Temple and Schur bounds for V₅ as a ring of 5

All 5 sites are V⁴⁺ (s = 1/2). H = Σ J Sᵢ·Sⱼ over 5 bonds (model values, cm⁻¹):
J = 100 on 1–5, 3–4, 4–5
J = 90 on 1–2
J = 70 on 2–3
Bound E(S), the lowest energy of total spin S, and find the ground state's spin.

Bounds are rounded outwards (lower ones down, upper ones up), and the squared elements w and the terms of Schur's sum are rounded up. Errors and differences come from the printed numbers.

With S(…) summing spins, H is H₀ = 90 S₁·S₂ + 100 S(3,5)·S₄ plus V = 100 S₁·S₅ + 70 S₂·S₃. If S(1,2), S(3,5) and S(3,4,5) have spins a, b and c, H₀ has Kambe's levels ε = 45 a(a+1) − 50 b(b+1) + 50 c(c+1) − 105. Piece by piece,
  100 S₁·S₅ ≥ −100×(1/2)×(1/2 + 1) = −75
  70 S₂·S₃ ≥ −70×(1/2)×(1/2 + 1) = −52.5
So V ≥ −75 − 52.5 = −127.5.

By Weyl, a sector's nth level is at least its nth ε − 127.5; ρ is this bound for n = 2. Its first Kambe state has ⟨H⟩ = η ≥ E, where each bond of V adds J × projection factors × the dot product of the groups it joins. V's squared elements w to other states follow from 6j symbols, and only nonzero ones are listed. Temple gives E ≥ η − Σw/(ρ − η) if η < ρ. The Schur complement gives E ≥ L if L < ρ and Σ w/(ε − 127.5 − L) ≤ η − L.

S = 1/2, 5 multiplets: (a, b, c) = (0, 1, 1/2) at ε = −167.5, (1, 1, 1/2) at −77.5, (0, 0, 1/2) at −67.5, (1, 0, 1/2) at 22.5, …
  η = −167.5 + 0 + 0 = −167.5, and ρ = −205.
  To (1, 1, 1/2) at −77.5: w = (100 − 70)²×1/12 = 75
  To (1, 0, 1/2) at 22.5: w = (100 + 70)²×1/16 < 1807
  To (1, 1, 3/2) at 72.5: w = (100 − 70)²×1/24 = 37.5
  Temple fails, as η ≥ ρ.
  Schur: L = −208.3 works, as 75/3.3 + 1807/103.3 + 37.5/153.3 ≤ 22.73 + 17.5 + 0.25 = 40.48 ≤ 40.8.

S = 3/2, 4 multiplets: (a, b, c) = (1, 1, 1/2) at ε = −77.5, (0, 1, 3/2) at −17.5, (1, 0, 1/2) at 22.5, (1, 1, 3/2) at 72.5.
  η = −77.5 + 100×(1/2)×(2/3)×(1/2) + 70×(1/2)×(2/3)×(1/2) = −295/6, between −49.17 and −49.16, and ρ = −145.
  To (0, 1, 3/2) at −17.5: w = (100 − 70)²×1/48 = 18.75
  To (1, 0, 1/2) at 22.5: w = (100 − 70)²×1/48 = 18.75
  To (1, 1, 3/2) at 72.5: w = (100 + 70)²×5/144 < 1004
  Temple fails, as η ≥ ρ.
  Schur: L = −145.3 works, as 18.75/0.3 + 18.75/40.3 + 1004/90.3 ≤ 62.5 + 0.47 + 11.12 = 74.09 ≤ 96.13.

S = 5/2, 1 multiplet: (a, b, c) = (1, 1, 3/2) at ε = 72.5.
  η = 72.5 + 100×(1/2)×(1/3)×(3/2) + 70×(1/2)×(1/3)×(3/2) = 115, which is E.

Diagonalization certifies −180.63 ≤ E(1/2) ≤ −180.62. Errors from that upper end, relative to η − E ≈ −167.5 + 180.62 = 13.12, with Schur and Ritz keeping the lowest Kambe states exactly:
  Weyl: ≥ −295 (872%)
  1 state: ≥ −208.3 (211%), ≤ −167.5 (100%)
  2 states: ≥ −218.4 (288%), ≤ −169.6 (84%)
  3 states: ≥ −192.5 (91%), ≤ −171.3 (71%)
  4 states: ≥ −181.25 (4.8%), ≤ −180.12 (3.8%)
Schur's bound holds at every size, but need not rise with it.
Second-order perturbation theory, −167.5 − 75/90 − 1807/190 − 37.5/240 ≈ −178.0, is too high by 20% of η − E.

So S = 1/2 is lowest, by between −145.3 + 180.62 = 35.32 and −49.16 + 180.63 = 131.47 cm⁻¹.